From DQG towards DQG+T1+T2, one inequality at a time: triplet isocyanonitrene (CNN) with N1–N2–C at 90°, (6e, 6o)

The model geometry, chosen for the triplet, is linear, with these bond lengths in Å: N1–N2 1.20; C–N2 1.23. From there the angle N1–N2–C is set to 90°. H is the Coulomb Hamiltonian of 6 electrons in the 6 natural orbitals of a ³A″ CASSCF/cc-pVDZ solution, with 7 inner orbitals (7 a′) kept full. This finite model is defined by its integrals in double precision, and its lower bounds say nothing about the continuum.

Orbitals (Cs labels; main atomic weights):
1 (a′): in-plane π(N1–N2, C–N2); N2 2p 52%, N1 2p 19%
2 (a″): π(N1–N2, C–N2); N2 2p 54%, N1 2p 23%
3 (a′): in-plane π*(N1–N2); N1 2p 60%, N2 2p 21%
4 (a″): mixed π; N1 2p 65%, C 2p 32%
5 (a″): π*(N1–N2, C–N2); C 2p 45%, N2 2p 43%
6 (a′): nonbonding; C 2p 68%, N1 2p 18%

The determinant Φ with occupations |221100⟩ and unpaired spins up lies at −146.5541 hartree. E is H's lowest triplet eigenvalue, in millihartree (mEh) from there, and −E will be called the correlation energy. Starting from the DQG lower bound, how much does each short violated inequality of type T1 or T2 buy?

Energy bounds are rounded outwards (lower ones down, upper ones up). The gaps and percentages that follow come from the printed numbers.

⟨H⟩ is linear in the one- and two-electron density matrices (the moments), so its minimum under conditions that every state obeys is a lower bound, here certified in interval arithmetic. The minimizing moments are called the optimum. With annihilators a, occupations n = a†a and their total N, ⟨B†B⟩ ≥ 0 for any linear combination B of monomials aa (D), a†a† (Q) or a†a (G). For aaa (T1) or a†aa (T2), the three-electron terms cancel in ⟨B†B + BB†⟩ ≥ 0. With S_z = S = 1, the sum rules are ⟨X(N↑ − 4)⟩ = ⟨X(N↓ − 2)⟩ = ⟨XS₊⟩ = 0 for X = 1 or a†a.

Full CI (99 ³A″ functions) gives a state Ψ with the leading weights |221100⟩ 0.929, |211110⟩ 0.018, |201120⟩ 0.011, |121101⟩ 0.0088, |112110⟩ 0.0083, |210201⟩ 0.0048 and occupations 1.965, 1.937, 1.000, 0.998, 0.066, 0.034. Ψ proves E ≤ −73.712 and is numerically exact, so a lower bound's gap to that is its own slack. DQG gives E ≥ −78.04, a gap of 5.9% of the correlation energy, and DQG+T1+T2 gives E ≥ −74.008 (0.40%, in 3.4 s). Each step below finds a few monomials that expose a violation in the last optimum, imposes the condition on all their combinations (a small block of its matrix), and minimizes again. Progress is given as a share of the way from DQG to DQG+T1+T2. Moments are uncertified, and those of the DQG optimum include the occupations 1.959, 1.931, 1.000, 0.998, 0.073, 0.040.

Step 1. The optimum violates T2 on orbitals 1 [in-plane π(N1–N2, C–N2)], 2 [π(N1–N2, C–N2)], 3 [in-plane π*(N1–N2)], 4 [mixed π] and 5 [π*(N1–N2, C–N2)]. Take B₁ = a†₃↓a₅↑a₄↓, B₂ = a†₁↓a₄↓a₂↑ and B₃ = a†₁↓a₄↓a₄↑ (braces are anticommutators).
rounded mean of | Ψ | DQG
{B₁†, B₁} = (1−n₃↓)n₄↓n₅↑ + n₃↓(1−n₄↓)(1−n₅↑) = n₃↓ − n₃↓n₄↓ − n₃↓n₅↑ + n₄↓n₅↑ | 0.0214 | 0.0229
{B₂†, B₂} = (1−n₁↓)n₂↑n₄↓ + n₁↓(1−n₂↑)(1−n₄↓) | 0.0167 | 0.0176
{B₃†, B₃} = (1−n₁↓)n₄↑n₄↓ + n₁↓(1−n₄↑)(1−n₄↓) | 0.0068 | 0.0025
{B₁†, B₂} = −[n₄↓ + (1−n₄↓)]a†₁↓a†₅↑a₃↓a₂↑ = −a†₁↓a†₅↑a₃↓a₂↑ | 0.0057 | 0.0072
{B₁†, B₃} = [n₄↓ + (1−n₄↓)]a†₁↓a†₅↑a₄↑a₃↓ = a†₁↓a†₅↑a₄↑a₃↓ | 0.0041 | 0.0050
{B₂†, B₃} = [(1−n₁↓)n₄↓ − n₁↓(1−n₄↓)]a†₂↑a₄↑ = −(n₁↓ − n₄↓)a†₂↑a₄↑ | −0.0059 | −0.0065
For B = B₁ − B₂ − 2B₃, the last column gives ⟨B†B + BB†⟩ = 0.0229 + 0.0176 + 4×0.0025 − 2×0.0072 − 4×0.0050 − 4×0.0065 = −0.0099, against 0.0139 in Ψ. Then E ≥ −78.01, up by 0.03, and 0.7% of the way.

Step 2. The optimum violates T1 on orbitals 2 [π(N1–N2, C–N2)], 4 [mixed π] and 5 [π*(N1–N2, C–N2)]. Take B₁ = a₅↓a₅↑a₄↓ and B₂ = a₄↓a₂↓a₂↑.
rounded mean of | Ψ | after step 1
{B₁†, B₁} = n₄↓n₅↑n₅↓ + (1−n₄↓)(1−n₅↑)(1−n₅↓) = 1 − n₄↓ − n₅↑ − n₅↓ + n₄↓n₅↑ + n₄↓n₅↓ + n₅↑n₅↓ | 0.9413 | 0.9372
{B₂†, B₂} = n₂↑n₂↓n₄↓ + (1−n₂↑)(1−n₂↓)(1−n₄↓) | 0.0117 | 0.0128
{B₁†, B₂} = [n₄↓ + (1−n₄↓)]a†₅↑a†₅↓a₂↓a₂↑ = a†₅↑a†₅↓a₂↓a₂↑ | −0.1038 | −0.1121
In the last column the cross term's size exceeds the Cauchy–Schwarz limit √(0.9372×0.0128) = 0.1095. For B = B₁ + 8B₂, ⟨B†B + BB†⟩ = 0.9372 + 64×0.0128 − 16×0.1121 = −0.0372, against 0.0293 in Ψ. Then E ≥ −77.99, up by 0.02, and 1.2% of the way.

Step 3. The optimum violates T2 on orbitals 1 [in-plane π(N1–N2, C–N2)], 2 [π(N1–N2, C–N2)], 3 [in-plane π*(N1–N2)], 4 [mixed π] and 5 [π*(N1–N2, C–N2)]. Take B₁ = a†₁↑a₅↓a₃↓, B₂ = a†₄↑a₅↓a₄↓ and B₃ = a†₅↑a₅↓a₂↓.
rounded mean of | Ψ | after step 2
{B₁†, B₁} = (1−n₁↑)n₃↓n₅↓ + n₁↑(1−n₃↓)(1−n₅↓) = n₁↑ − n₁↑n₃↓ − n₁↑n₅↓ + n₃↓n₅↓ | 0.9594 | 0.9571
{B₂†, B₂} = (1−n₄↑)n₄↓n₅↓ + n₄↑(1−n₄↓)(1−n₅↓) | 0.9519 | 0.9484
{B₃†, B₃} = n₂↓(1−n₅↑)n₅↓ + (1−n₂↓)n₅↑(1−n₅↓) | 0.0140 | 0.0139
{B₁†, B₂} = [n₅↓ + (1−n₅↓)]a†₃↓a†₄↑a₄↓a₁↑ = a†₃↓a†₄↑a₄↓a₁↑ | 0.0026 | 0.0035
{B₁†, B₃} = [n₅↓ + (1−n₅↓)]a†₃↓a†₅↑a₂↓a₁↑ = a†₃↓a†₅↑a₂↓a₁↑ | 0.0227 | 0.0281
{B₂†, B₃} = −[n₅↓ + (1−n₅↓)]a†₄↓a†₅↑a₄↑a₂↓ = −a†₄↓a†₅↑a₄↑a₂↓ | 0.1085 | 0.1156
For B = B₁ + 3B₂ − 23B₃, the last column gives ⟨B†B + BB†⟩ = 0.9571 + 9×0.9484 + 529×0.0139 + 6×0.0035 − 46×0.0281 − 138×0.1156 = −0.3786, against 0.9309 in Ψ. Then E ≥ −77.98, up by 0.01, and 1.5% of the way.

Step 4. The optimum violates T1 on orbitals 1 [in-plane π(N1–N2, C–N2)], 2 [π(N1–N2, C–N2)], 3 [in-plane π*(N1–N2)], 4 [mixed π] and 6 [nonbonding]. Take B₁ = a₆↑a₄↑a₂↓, B₂ = a₄↓a₄↑a₁↑ and B₃ = a₄↓a₄↑a₃↑.
rounded mean of | Ψ | after step 3
{B₁†, B₁} = n₂↓n₄↑n₆↑ + (1−n₂↓)(1−n₄↑)(1−n₆↑) = 1 − n₂↓ − n₄↑ − n₆↑ + n₂↓n₄↑ + n₂↓n₆↑ + n₄↑n₆↑ | 0.0251 | 0.0240
{B₂†, B₂} = n₁↑n₄↑n₄↓ + (1−n₁↑)(1−n₄↑)(1−n₄↓) | 0.0075 | 0.0081
{B₃†, B₃} = n₃↑n₄↑n₄↓ + (1−n₃↑)(1−n₄↑)(1−n₄↓) | 0.0045 | 0.0041
{B₁†, B₂} = [n₄↑ + (1−n₄↑)]a†₂↓a†₆↑a₄↓a₁↑ = a†₂↓a†₆↑a₄↓a₁↑ | −0.0038 | −0.0045
{B₁†, B₃} = [n₄↑ + (1−n₄↑)]a†₂↓a†₆↑a₄↓a₃↑ = a†₂↓a†₆↑a₄↓a₃↑ | −0.0076 | −0.0094
{B₂†, B₃} = [n₄↑n₄↓ − (1−n₄↑)(1−n₄↓)]a†₁↑a₃↑ = −(1 − n₄↑ − n₄↓)a†₁↑a₃↑ | −0.0006 | −0.0016
For B = B₁ + B₂ + 2B₃, the last column gives ⟨B†B + BB†⟩ = 0.0240 + 0.0081 + 4×0.0041 − 2×0.0045 − 4×0.0094 − 4×0.0016 = −0.0045, against 0.0102 in Ψ. Then E ≥ −77.98, with no visible gain.

Step 5. The optimum violates T1 on orbitals 2 [π(N1–N2, C–N2)], 4 [mixed π] and 5 [π*(N1–N2, C–N2)]. Take B₁ = a₅↓a₄↑a₂↓, B₂ = a₄↓a₂↓a₂↑ and B₃ = a₅↓a₂↓a₂↑.
rounded mean of | Ψ | after step 4
{B₁†, B₁} = n₂↓n₄↑n₅↓ + (1−n₂↓)(1−n₄↑)(1−n₅↓) = 1 − n₂↓ − n₄↑ − n₅↓ + n₂↓n₄↑ + n₂↓n₅↓ + n₄↑n₅↓ | 0.01398 | 0.01442
{B₂†, B₂} = n₂↑n₂↓n₄↓ + (1−n₂↑)(1−n₂↓)(1−n₄↓) | 0.01169 | 0.01330
{B₃†, B₃} = n₂↑n₂↓n₅↓ + (1−n₂↑)(1−n₂↓)(1−n₅↓) | 0.00114 | 0.00044
{B₁†, B₂} = −[n₂↓ + (1−n₂↓)]a†₄↑a†₅↓a₄↓a₂↑ = −a†₄↑a†₅↓a₄↓a₂↑ | 0.01208 | 0.01393
{B₁†, B₃} = −[n₂↓n₅↓ − (1−n₂↓)(1−n₅↓)]a†₄↑a₂↑ = (1 − n₂↓ − n₅↓)a†₄↑a₂↑ | −0.00113 | −0.00211
{B₂†, B₃} = [n₂↑n₂↓ − (1−n₂↑)(1−n₂↓)]a†₄↓a₅↓ = −(1 − n₂↑ − n₂↓)a†₄↓a₅↓ | −0.00073 | −0.00113
For B = B₁ − B₂ + B₃, the last column gives ⟨B†B + BB†⟩ = 0.01442 + 0.01330 + 0.00044 − 2×0.01393 − 2×0.00211 + 2×0.00113 = −0.00166, against 0.00185 in Ψ. Then E ≥ −77.96, up by 0.02, and 2.0% of the way.

Step 6. The optimum violates T1 on orbitals 1 [in-plane π(N1–N2, C–N2)], 2 [π(N1–N2, C–N2)], 3 [in-plane π*(N1–N2)] and 5 [π*(N1–N2, C–N2)]. Take B₁ = a₅↓a₅↑a₃↓, B₂ = a₅↓a₃↑a₂↓ and B₃ = a₅↓a₂↓a₁↑.
rounded mean of | Ψ | after step 5
{B₁†, B₁} = n₃↓n₅↑n₅↓ + (1−n₃↓)(1−n₅↑)(1−n₅↓) = 1 − n₃↓ − n₅↑ − n₅↓ + n₃↓n₅↑ + n₃↓n₅↓ + n₅↑n₅↓ | 0.94179 | 0.93926
{B₂†, B₂} = n₂↓n₃↑n₅↓ + (1−n₂↓)(1−n₃↑)(1−n₅↓) | 0.00641 | 0.00658
{B₃†, B₃} = n₁↑n₂↓n₅↓ + (1−n₁↑)(1−n₂↓)(1−n₅↓) | 0.00232 | 0.00206
{B₁†, B₂} = [n₅↓ + (1−n₅↓)]a†₃↓a†₅↑a₃↑a₂↓ = a†₃↓a†₅↑a₃↑a₂↓ | 0.00565 | 0.00350
{B₁†, B₃} = [n₅↓ + (1−n₅↓)]a†₃↓a†₅↑a₂↓a₁↑ = a†₃↓a†₅↑a₂↓a₁↑ | 0.02271 | 0.02851
{B₂†, B₃} = −[n₂↓n₅↓ − (1−n₂↓)(1−n₅↓)]a†₃↑a₁↑ = (1 − n₂↓ − n₅↓)a†₃↑a₁↑ | −0.00273 | −0.00336
For B = B₁ − 10B₂ − 21B₃, the last column gives ⟨B†B + BB†⟩ = 0.93926 + 100×0.00658 + 441×0.00206 − 20×0.00350 − 42×0.02851 − 420×0.00336 = −0.17290, against 0.39249 in Ψ. Then E ≥ −77.95, up by 0.01, and 2.2% of the way.

Step 7. The optimum violates T1 on orbitals 1 [in-plane π(N1–N2, C–N2)], 2 [π(N1–N2, C–N2)], 3 [in-plane π*(N1–N2)], 4 [mixed π], 5 [π*(N1–N2, C–N2)] and 6 [nonbonding]. Take B₁ = a₄↑a₃↑a₁↓, B₂ = a₄↑a₂↓a₂↑, B₃ = a₅↓a₅↑a₄↑ and B₄ = a₆↑a₅↑a₁↓, with {B₂†, B₄} = 0.
rounded mean of | Ψ | after step 6
{B₁†, B₁} = n₁↓n₃↑n₄↑ + (1−n₁↓)(1−n₃↑)(1−n₄↑) = 1 − n₁↓ − n₃↑ − n₄↑ + n₁↓n₃↑ + n₁↓n₄↑ + n₃↑n₄↑ | 0.9499 | 0.9470
{B₂†, B₂} = n₂↑n₂↓n₄↑ + (1−n₂↑)(1−n₂↓)(1−n₄↑) | 0.9418 | 0.9378
{B₃†, B₃} = n₄↑n₅↑n₅↓ + (1−n₄↑)(1−n₅↑)(1−n₅↓) | 0.0126 | 0.0136
{B₄†, B₄} = n₁↓n₅↑n₆↑ + (1−n₁↓)(1−n₅↑)(1−n₆↑) | 0.0104 | 0.0096
{B₁†, B₂} = [n₄↑ + (1−n₄↑)]a†₁↓a†₃↑a₂↓a₂↑ = a†₁↓a†₃↑a₂↓a₂↑ | 0.0013 | 0.0011
{B₁†, B₃} = [n₄↑ + (1−n₄↑)]a†₁↓a†₃↑a₅↓a₅↑ = a†₁↓a†₃↑a₅↓a₅↑ | −0.0137 | −0.0174
{B₁†, B₄} = [n₁↓ + (1−n₁↓)]a†₃↑a†₄↑a₆↑a₅↑ = a†₃↑a†₄↑a₆↑a₅↑ | 0.0443 | 0.0506
{B₂†, B₃} = [n₄↑ + (1−n₄↑)]a†₂↑a†₂↓a₅↓a₅↑ = a†₂↑a†₂↓a₅↓a₅↑ | −0.1038 | −0.1115
{B₃†, B₄} = [n₅↑ + (1−n₅↑)]a†₄↑a†₅↓a₆↑a₁↓ = a†₄↑a†₅↓a₆↑a₁↓ | 0.0009 | 0.0016
For B = B₁ + 3B₂ + 23B₃ − 7B₄, the last column gives ⟨B†B + BB†⟩ = 0.9470 + 9×0.9378 + 529×0.0136 + 49×0.0096 + 6×0.0011 − 46×0.0174 − 14×0.0506 − 138×0.1115 − 322×0.0016 = −0.3524, against 0.7443 in Ψ. Then E ≥ −77.94, up by 0.01, and 2.5% of the way.

Step 8. The optimum violates T1 on orbitals 1 [in-plane π(N1–N2, C–N2)], 2 [π(N1–N2, C–N2)], 3 [in-plane π*(N1–N2)], 4 [mixed π], 5 [π*(N1–N2, C–N2)] and 6 [nonbonding]. Take B₁ = a₅↑a₄↓a₁↓, B₂ = a₄↓a₃↓a₂↑, B₃ = a₄↓a₄↑a₃↓ and B₄ = a₆↓a₄↓a₄↑.
rounded mean of | Ψ | after step 7
{B₁†, B₁} = n₁↓n₄↓n₅↑ + (1−n₁↓)(1−n₄↓)(1−n₅↑) = 1 − n₁↓ − n₄↓ − n₅↑ + n₁↓n₄↓ + n₁↓n₅↑ + n₄↓n₅↑ | 0.02724 | 0.02697
{B₂†, B₂} = n₂↑n₃↓n₄↓ + (1−n₂↑)(1−n₃↓)(1−n₄↓) | 0.01738 | 0.01902
{B₃†, B₃} = n₃↓n₄↑n₄↓ + (1−n₃↓)(1−n₄↑)(1−n₄↓) | 0.00975 | 0.00898
{B₄†, B₄} = n₄↑n₄↓n₆↓ + (1−n₄↑)(1−n₄↓)(1−n₆↓) | 0.00589 | 0.00612
{B₁†, B₂} = −[n₄↓ + (1−n₄↓)]a†₁↓a†₅↑a₃↓a₂↑ = −a†₁↓a†₅↑a₃↓a₂↑ | 0.00571 | 0.00698
{B₁†, B₃} = −[n₄↓ + (1−n₄↓)]a†₁↓a†₅↑a₄↑a₃↓ = −a†₁↓a†₅↑a₄↑a₃↓ | −0.00413 | −0.00514
{B₁†, B₄} = [n₄↓ + (1−n₄↓)]a†₁↓a†₅↑a₆↓a₄↑ = a†₁↓a†₅↑a₆↓a₄↑ | −0.00587 | −0.00738
{B₂†, B₃} = −[n₃↓n₄↓ − (1−n₃↓)(1−n₄↓)]a†₂↑a₄↑ = (1 − n₃↓ − n₄↓)a†₂↑a₄↑ | 0.00780 | 0.00871
{B₂†, B₄} = −[n₄↓ + (1−n₄↓)]a†₂↑a†₃↓a₆↓a₄↑ = −a†₂↑a†₃↓a₆↓a₄↑ | 0.00024 | 0.00133
{B₃†, B₄} = [n₄↑n₄↓ − (1−n₄↑)(1−n₄↓)]a†₃↓a₆↓ = −(1 − n₄↑ − n₄↓)a†₃↓a₆↓ | 0.00066 | −0.00049
For B = 2B₁ − 2B₂ + 3B₃ + 3B₄, the last column gives ⟨B†B + BB†⟩ = 4×0.02697 + 4×0.01902 + 9×0.00898 + 9×0.00612 − 8×0.00698 − 12×0.00514 − 12×0.00738 − 12×0.00871 − 12×0.00133 − 18×0.00049 = −0.01552, against 0.06896 in Ψ. Then E ≥ −77.92, up by 0.02, and 3.0% of the way.

Some later steps, taken in the same way:
step | type | the block's lowest eigenvalue | E ≥ | of the way | gap over −E
10 | T1 | −0.00037 | −77.90 | 3.5% | 5.7%
15 | T2 | −0.00039 | −77.88 | 4.0% | 5.7%
20 | T1 | −0.000069 | −77.87 | 4.2% | 5.6%
23 | T1 | −0.000008 | −77.87 | 4.2% | 5.6%

At step 10, withdrawing the block of step 1, 2, 3, 4, 5, 6, 7 or 8 would cost under 0.01, under 0.01, under 0.01, 0.01, under 0.01, under 0.01, 0.02 or 0.02 mEh. After step 23 the search finds nothing more to add. After step 23, the whole matrices still have an eigenvalue of −0.0040 in T1 and −0.0056 in T2.